The best shape of cluster for the ionic Hubbard model on a two-dimensional net with four-rings and four sites per cell at n = 1

Spin-½ electrons move on an infinite two-dimensional lattice with sites A, B, C and D in each cell. Each cell's bonds, with the far end's cell offset in brackets, are of three types:
  α: A–B, A–B(1,0)
  β: B–D, D–B(1,0), D–B(0,1), D–B(1,1)
  γ: C–D, C–D(1,0)
Coordination numbers are 2 for A and C, and 6 for B and D.

  H = −Σ_bonds t T_ij + Σ_sites [(U/2) q_i² + ε q_i],

with T_ij = Σ_σ (c†_iσ c_jσ + h.c.) and q_i = n_i − 1. Here t = 1 and U = 10; ε = 2 on A and D; ε = −2 on B and C. There is n = 1 electron per site, and e is the ground-state energy per site.

Which of these clusters of six sites gives the highest lower bound on e? Sites are named by position, so B10 is site B of cell (1,0).
  (a) A01 B01 C10 D10 B11 D20
  (b) A01 C10 D10 A11 B11 D20
  (c) A01 B01 C01 D10 B11 D11
  (d) A00 B00 C00 B10 D10 B11
  (e) C00 D00 A10 C10 D10 B20
  (f) A01 C01 D10 A11 B11 D11
  (g) A00 B00 C00 D00 B10 D10
  (h) A00 C00 D00 B10 D10 B11
  (i) C00 D00 A01 B01 D01 B11

Bounds are rounded outwards (lower ones down, upper ones up). Gaps come from the printed numbers.

Averaging a ground state over the lattice's symmetries keeps its energy and gives equivalent terms equal means. So if a cluster operator h has the same total coefficient, for each type of term, as one cell of H − μ Σ q_i, then 4e = ⟨h⟩, which is at least the lowest level λ of h over all sectors of particle number and Sᶻ. Each bound has its own best μ, and a cluster's means refer to a mixture of the lowest states of h with the right density. A cell has two α bonds, four β bonds and two γ bonds, so with the sites numbered as listed, equal weights are:
cluster | bonds | shape | weight of a bond (α, β, γ) | of a site (A, B, C, D)
(a) | α 12 15, β 45, γ 34 36 | path | 1, 4, 1 | 1, 1/2, 1, 1/2
(b) | α 15 45, β 35, γ 23 26 | tree | 1, 4, 1 | 1/2, 1, 1, 1/2
(c) | α 12 15, β 45 56, γ 36 | tree | 1, 2, 2 | 1, 1/2, 1, 1/2
(d) | α 12 14, β 45 56, γ 35 | tree | 1, 2, 2 | 1, 1/3, 1, 1
(e) | α 36, β 56, γ 12 15 45 | tree | 2, 4, 2/3 | 1, 1, 1/2, 1/2
(f) | α 15 45, β 35 56, γ 26 | tree | 1, 2, 2 | 1/2, 1, 1, 1/2
(g) | α 12 15, β 24 45 56, γ 34 36 | two 4-rings | 1, 4/3, 1 | 1, 1/2, 1, 1/2
(h) | α 14, β 34 36 45 56, γ 23 25 | three 4-rings, one dangling site | 2, 1, 1 | 1, 1/2, 1, 1/2
(i) | α 34 36, β 24 26 45 56, γ 12 | three 4-rings, one dangling site | 1, 1, 2 | 1, 1/2, 1, 1/2

Upper bounds come from trial states. Uncorrelated sites, filled at random so as to minimize just the on-site terms, have energy 0. A Hartree–Fock state (local spins up to 0.47, hardly any net spin) gives e ≤ −0.4196. Separate strips holding 5/6 of the bonds, in matrix-product states of bond dimension 120, give e ≤ −0.4056. A gap is the distance from a lower bound to −0.4196, relative to the energy 0.4196 gained over the uncorrelated sites.

Each bound is at its best μ. N lists the particle numbers in one optimal mixture, with uncertified probabilities.
cluster | equal weights | optimized weights | gap | N | seconds
(a) | −1.8486 | −1.3873 | 231% | 6 | 0.4
(b) | −1.5175 | −1.3449 | 221% | 5 (0.21), 6 (0.73), 7 (0.06) | 0.3
(c) | −1.4275 | −1.1521 | 175% | 5 (0.06), 6 (0.89), 7 (0.05) | 0.4
(d) | −1.1165 | −1.0698 | 155% | 6 (0.78), 7 (0.22) | 0.4
(e) | −1.5503 | −1.3698 | 226% | 5 (0.182), 6 (0.744), 7 (0.074) | 0.4
(f) | −1.1507 | −1.0908 | 160% | 5 (0.15), 6 (0.85) | 0.3
(g) | −0.9407 | −0.8657 | 106% | 6 | 0.5
(h) | −0.9967 | −0.8957 | 113% | 5 (0.03), 6 (0.90), 7 (0.07) | 0.4
(i) | −0.9967 | −0.8957 | 113% | 5 (0.07), 6 (0.90), 7 (0.03) | 0.3

Cluster (g) is best either way. Here a cluster with more bonds always gives the better optimized bound. Reweighting helps (a) most, by 0.4613.

The weights of (a), at μ = −0.01, round to
  h = −0.33 T_12 − 1.67 T_15 − 4 T_45 − 1.67 T_34 − 0.33 T_36 + 5 q_1² − 0.01 q_2² + 5.01 q_5² + 5 q_3² + 5.02 q_4² − 0.02 q_6² + 2.01 q_1 − 1.99 q_5 − 1.99 q_3 + 1.99 q_4 + 0.02 q_6.
With 0, 1, 2, … electrons the lowest levels are about 19.96, 9.93, 2.07, −3.07, −5.513, −5.523, −5.549, −5.503, −5.47, −3.02, 2.13, 10.01, 20.04. The proved minimum gives e ≥ −5.5492/4 = −1.3873.

The weights of (h), at μ = −0.26, round to
  h = −2 T_14 − 3.09(T_34 + T_45)/2 − 0.91(T_36 + T_56)/2 − 2(T_23 + T_25)/2 + 5 q_1² + 5.19 q_4² − 0.19 q_6² + 5 q_2² + 5(q_3² + q_5²)/2 + 2.26 q_1 − 1.72 q_4 − 0.02 q_6 − 1.74 q_2 + 2.26(q_3 + q_5)/2.
The levels are about 18.96, 10.53, 3.39, −0.75, −2.70, −3.579, −3.583, −3.581, −1.08, 1.80, 6.44, 12.71, 21.04. The proved minimum gives e ≥ −3.5831/4 ≥ −0.8958. A separate certificate, not shown, has less rounded coefficients, and its own minimum over all particle numbers gives −0.8957.

For (g), at μ = 0, h is the sum over rows of the coefficient times the average of the operators.
operators | equal share | mean at equal shares (uncertified) | optimized coefficient, rounded
T_ij on α bonds, total −2:
  T_12 | 1/2 | 0.52 | −0.77
  T_15 | 1/2 | 0.52 | −1.23
T_ij on β bonds, total −4:
  T_24 | 1/3 | 1.20 | −1
  T_45 | 1/3 | 0.58 | −1.99
  T_56 | 1/3 | 1.20 | −1.01
T_ij on γ bonds, total −2:
  T_34 | 1/2 | 0.52 | −1.23
  T_36 | 1/2 | 0.52 | −0.77
q_i² on B, total 5:
  q_2² | 1/2 | 0.20 | 0.47
  q_5² | 1/2 | 0.23 | 4.53
q_i² on D, total 5:
  q_4² | 1/2 | 0.23 | 4.53
  q_6² | 1/2 | 0.20 | 0.47
q_i on B, total −2:
  q_2 | 1/2 | 0.11 | −0.13
  q_5 | 1/2 | 0.10 | −1.87
q_i on D, total 2:
  q_4 | 1/2 | −0.10 | 1.87
  q_6 | 1/2 | −0.11 | 0.13
The terms that leave no choice add 5 q_1² + 5 q_3² + 2 q_1 − 2 q_3.
The levels are about 20.00, 11.93, 4.71, 0.37, −2.06, −2.88, −3.463, −2.88, −2.06, 0.37, 4.72, 11.93, 20.00. The proved minimum gives e ≥ −3.4627/4 ≥ −0.8657. Equal weights let ⟨T_56⟩ exceed ⟨T_45⟩ by 0.62, and the optimum brings both to about 0.86.

The gap 0.4461 of (g) splits among the terms of H by the difference of their uncertified means:
term | coefficient per site | mean in the bound | in the best trial state | part of the gap
T_ij on α bonds | −0.5 | 0.5762 | 0.4035 | 0.086
T_ij on β bonds | −1 | 0.8649 | 0.3589 | 0.506
T_ij on γ bonds | −0.5 | 0.5762 | 0.4035 | 0.086
q_i² on A | 1.25 | 0.0861 | 0.0498 | −0.045
q_i² on B | 1.25 | 0.2056 | 0.1259 | −0.100
q_i² on C | 1.25 | 0.0861 | 0.0498 | −0.045
q_i² on D | 1.25 | 0.2056 | 0.1259 | −0.100
q_i on A | 0.5 | −0.0474 | −0.0289 | 0.009
q_i on B | −0.5 | 0.1065 | 0.0675 | 0.020
q_i on C | −0.5 | 0.0474 | 0.0289 | 0.009
q_i on D | 0.5 | −0.1065 | −0.0675 | 0.020

Two shapes can share H, each adding its own λ. Pairing (g) with (h) gives −0.8119 and with (i) −0.8119, and pairing it with (a), (b), (c), (d), (e) or (f) gains nothing at this precision.

Result: −0.8119 ≤ e ≤ −0.4196, a gap of 93%. The lower bound comes from pairing (g) with (h), by a separate certificate that is not shown.

With U set to zero, the optimized bounds become (a) −3.5835, (b) −3.4954, (c) −3.3512, (d) −3.2065, (e) −3.5766, (f) −3.2167, (g) −3.1041, (h) −3.1042 and (i) −3.1042, so the lead is unchanged.